Ground-state bootstrap of a Fermi–Pasta–Ulam–Tsingou chain with fixed ends

On the whole of ℝ⁴, with ħ = 1, H = ½(p_x² + p_y² + p_z² + p_w²) + V and
  V = 0.5[x² + (y − x)² + (z − y)² + (w − z)² + w²] + 0.1[x⁴ + (y − x)⁴ + (z − y)⁴ + (w − z)⁴ + w⁴] + 0.5y².
Bound the ground energy E₀ on both sides.

Bounds, including derived ones, are rounded outwards (lower ones down, upper ones up). Widths, growth factors and percentages come from the printed numbers, and keep two significant digits.

Expanded, V = 0.2x⁴ − 0.4x³y + 0.6x²y² − 0.4xy³ + 0.2y⁴ − 0.4y³z + 0.6y²z² − 0.4yz³ + 0.2z⁴ − 0.4z³w + 0.6z²w² − 0.4zw³ + 0.2w⁴ + x² − xy + 1.5y² − yz + z² − zw + w². The ground state is invariant under (x, y, z, w) → (−x, −y, −z, −w). The partial derivatives of V are
  V_x = 0.8x³ − 1.2x²y + 1.2xy² − 0.4y³ + 2x − y
  V_y = −0.4x³ + 1.2x²y − 1.2xy² + 0.8y³ − 1.2y²z + 1.2yz² − 0.4z³ − x + 3y − z
  V_z = −0.4y³ + 1.2y²z − 1.2yz² + 0.8z³ − 1.2z²w + 1.2zw² − 0.4w³ − y + 2z − w
  V_w = −0.4z³ + 1.2z²w − 1.2zw² + 0.8w³ − z + 2w
Stationarity, ⟨[H, O]⟩ = 0, gives
  O = xp_x: ⟨p_x²⟩ = 0.8⟨x⁴⟩ − 1.2⟨x³y⟩ + 1.2⟨x²y²⟩ − 0.4⟨xy³⟩ + 2⟨x²⟩ − ⟨xy⟩
  O = yp_y: ⟨p_y²⟩ = −0.4⟨x³y⟩ + 1.2⟨x²y²⟩ − 1.2⟨xy³⟩ + 0.8⟨y⁴⟩ − 1.2⟨y³z⟩ + 1.2⟨y²z²⟩ − 0.4⟨yz³⟩ − ⟨xy⟩ + 3⟨y²⟩ − ⟨yz⟩
  O = zp_z: ⟨p_z²⟩ = −0.4⟨y³z⟩ + 1.2⟨y²z²⟩ − 1.2⟨yz³⟩ + 0.8⟨z⁴⟩ − 1.2⟨z³w⟩ + 1.2⟨z²w²⟩ − 0.4⟨zw³⟩ − ⟨yz⟩ + 2⟨z²⟩ − ⟨zw⟩
  O = wp_w: ⟨p_w²⟩ = −0.4⟨z³w⟩ + 1.2⟨z²w²⟩ − 1.2⟨zw³⟩ + 0.8⟨w⁴⟩ − ⟨zw⟩ + 2⟨w²⟩
  O = xp_y − yp_x: −0.4⟨x⁴⟩ + 0.4⟨x³y⟩ − 0.4⟨xy³⟩ − 1.2⟨xy²z⟩ + 1.2⟨xyz²⟩ − 0.4⟨xz³⟩ + 0.4⟨y⁴⟩ − ⟨x²⟩ + ⟨xy⟩ − ⟨xz⟩ + ⟨y²⟩ = 0
  O = xp_z − zp_x: −0.8⟨x³z⟩ + 1.2⟨x²yz⟩ − 0.4⟨xy³⟩ − 1.2⟨xyz²⟩ + 0.8⟨xz³⟩ − 1.2⟨xz²w⟩ + 1.2⟨xzw²⟩ − 0.4⟨xw³⟩ + 0.4⟨y³z⟩ − ⟨xy⟩ − ⟨xw⟩ + ⟨yz⟩ = 0
So E₀ = ⟨ε⟩, with ε = 0.6x⁴ − 1.2x³y + 1.8x²y² − 1.2xy³ + 0.6y⁴ − 1.2y³z + 1.8y²z² − 1.2yz³ + 0.6z⁴ − 1.2z³w + 1.8z²w² − 1.2zw³ + 0.6w⁴ + 2x² − 2xy + 3y² − 2yz + 2z² − 2zw + 2w².

Every state has ⟨O†O⟩ ≥ 0, and the ground state also has ⟨O†[H, O]⟩ ≥ 0, as O cannot lower its energy. For O = ∂_x + W, with a polynomial W, these are ⟨P⟩ ≥ 0 and ⟨N⟩ ≥ 0, where
  P = xV_x + W² − W_x, N = ½V_xx − 2WV_x + 0.5|∇W|², and likewise in the other variables.

From below:
  O = ∂_x + 1.5x − 0.37y − 0.05z − 0.01w: P₁ = 0.8x⁴ − 1.2x³y + 1.2x²y² − 0.4xy³ + 4.25x² − 2.11xy − 0.15xz − 0.03xw + 0.1369y² + 0.037yz + 0.0074yw + 0.0025z² + 0.001zw + 0.0001w² − 1.5
  O = ∂_y − 0.37x + 1.7y − 0.39z − 0.05w: P₂ = −0.4x³y + 1.2x²y² − 1.2xy³ + 0.8y⁴ − 1.2y³z + 1.2y²z² − 0.4yz³ + 0.1369x² − 2.258xy + 0.2886xz + 0.037xw + 5.89y² − 2.326yz − 0.17yw + 0.1521z² + 0.039zw + 0.0025w² − 1.7
  O = ∂_z − 0.05x − 0.39y + 1.4z − 0.42w: P₃ = −0.4y³z + 1.2y²z² − 1.2yz³ + 0.8z⁴ − 1.2z³w + 1.2z²w² − 0.4zw³ + 0.0025x² + 0.039xy − 0.14xz + 0.042xw + 0.1521y² − 2.092yz + 0.3276yw + 3.96z² − 2.176zw + 0.1764w² − 1.4
  O = ∂_w − 0.01x − 0.05y − 0.42z + 1.5w: P₄ = −0.4z³w + 1.2z²w² − 1.2zw³ + 0.8w⁴ + 0.0001x² + 0.001xy + 0.0084xz − 0.03xw + 0.0025y² + 0.042yz − 0.15yw + 0.1764z² − 2.26zw + 4.25w² − 1.5
  ε − 0.5P₁ − 0.5P₂ − 0.5P₃ − 0.5P₄ = 0.2x⁴ − 0.4x³y + 0.6x²y² − 0.4xy³ + 0.2y⁴ − 0.4y³z + 0.6y²z² − 0.4yz³ + 0.2z⁴ − 0.4z³w + 0.6z²w² − 0.4zw³ + 0.2w⁴ − 0.19475x² + 0.164xy − 0.0035xz − 0.0095xw − 0.09075y² + 0.1695yz − 0.0075yw − 0.1455z² + 0.198zw − 0.2145w² + 3.05
This is 2.93 plus a sum of squares, whose exact Gram matrix has size 11.
Hence E₀ ≥ 2.93.

From above:
  O = ∂_x + 1.8x − 0.1y: N₅ = −2.88x⁴ + 4.48x³y − 4.56x²y² + 1.68xy³ − 0.08y⁴ − 6x² + 2.8xy + 0.4y² + 2.625
  O = ∂_y − 0.1x + 2.1y − 0.1z: N₆ = −0.08x⁴ + 1.92x³y − 0.08x³z − 5.28x²y² + 0.24x²yz + 5.2xy³ − 0.48xy²z + 0.24xyz² − 0.08xz³ − 3.36y⁴ + 5.2y³z − 5.28y²z² + 1.92yz³ − 0.08z⁴ + 0.4x² + 3.6xy − 0.4xz − 11.4y² + 3.6yz + 0.4z² + 3.715
  O = ∂_z − 0.1y + 1.8z: N₇ = −0.08y⁴ + 1.68y³z − 4.56y²z² + 4.48yz³ − 0.24yz²w + 0.24yzw² − 0.08yw³ − 2.88z⁴ + 4.32z³w − 4.32z²w² + 1.44zw³ + 0.4y² + 2.8yz − 0.2yw − 6z² + 2.4zw + 0.6w² + 2.625
  O = ∂_w + 1.8w: N₈ = 1.44z³w − 4.32z²w² + 4.32zw³ − 2.88w⁴ + 0.6z² + 2.4zw − 6w² + 2.62
  −ε − 0.31N₅ − 0.27N₆ − 0.32N₇ − 0.31N₈ = 0.3144x⁴ − 0.7072x³y + 0.0216x³z + 1.0392x²y² − 0.0648x²yz − 0.7248xy³ + 0.1296xy²z − 0.0648xyz² + 0.0216xz³ + 0.3576y⁴ − 0.7416y³z + 1.0848y²z² − 0.752yz³ + 0.0768yz²w − 0.0768yzw² + 0.0256yw³ + 0.3432z⁴ − 0.6288z³w + 0.9216z²w² − 0.6zw³ + 0.2928w⁴ − 0.248x² + 0.16xy + 0.108xz − 0.174y² + 0.132yz + 0.064yw − 0.374z² + 0.488zw − 0.332w² − 3.469
This is −3.75 plus a sum of squares, whose exact Gram matrix has size 10.
Hence E₀ ≤ 3.75.

Give weight 1 to x, y, z and w and weight 2 to each momentum. Both conditions, for all O up to a total weight, and stationarity, for products of two such O, form a semidefinite program in the moments. Its least and greatest ⟨H⟩ bound E₀, and its duals are checked exactly. The width between the bounds is relative to the zero-point energy, E₀ − min V ≈ 3.17.

constraints | free moments | lower | upper | width | seconds
⟨V⟩ with position moments only | 45 | 0 | none | — | 0.03
weight 2, without ⟨O†[H, O]⟩ ≥ 0 | 39 | 2.98 | none | — | 0.05
weight 2 (19 operators) | 39 | 2.98 | 3.44 | 0.15 | 0.08
weight 3 (55 operators) | 143 | 3.16888 | 3.1762 | 0.0023 | 2

Trial states give E₀ ≤ 3.36 (Hartree product) and E₀ ≤ 3.16921 (15 oscillator states a variable). The bootstrap's upper bound passes the first at weight 3.

With constraints left out at weight 3, each bound's distance from the opposite end of the best interval, [3.16888, 3.16921], grows by the factor in brackets:

restriction | lower | upper
no O above weight 2 mixes three variables | 3.16882 (×1.2) | 3.1762 (×1.0)
⟨O†[H, O]⟩ ≥ 0 only to weight 2, stationarity kept | 2.98 (×570) | 3.44 (×37)
no O of weight 3 acts on x | 3.118 (×160) | 3.251 (×11)
no O of weight 3 acts on y | 3.115 (×160) | 3.248 (×11)
no O of weight 3 acts on z | 3.104 (×200) | 3.264 (×13)

The same constraints bound other means. The further columns are uncertified.

mean of | certified at weight 3 | a loose optimum at weight 2, without ⟨O†[H, O]⟩ ≥ 0 | Hartree product state
x² | [0.3264, 0.3286] | 0.36 | 0.29
y² | [0.3042, 0.3058] | 0.33 | 0.24
z² | [0.3676, 0.3708] | 0.41 | 0.28
w² | [0.3371, 0.3396] | 0.37 | 0.29
xy | [0.0847, 0.0863] | 0.087 | 0 within 10⁻⁴
zw | [0.1117, 0.1142] | 0.12 | 0 within 10⁻⁴
yw | [0.0414, 0.0430] | 0.043 | 0 within 10⁻⁴
x⁴ | [0.3126, 0.3220] | 0.13 | 0.25
p_x² | [0.8252, 0.8285] | 0.74 | 0.86

The variance of z is at least 0.367, so the dipole sum rule makes its polarizability at least 4 × 0.367² ≥ 0.538. A Gaussian with variances 0.29, 0.24, 0.28 and 0.29 gives E₀ ≤ 3.363, above the best upper bound by 6.1% of the zero-point energy. The harmonic approximation min V + ½Σω, with min V ≈ 0 and ω ≈ 0.80, 1.23, 1.65, 2.02, gives 2.85, which is provably too low.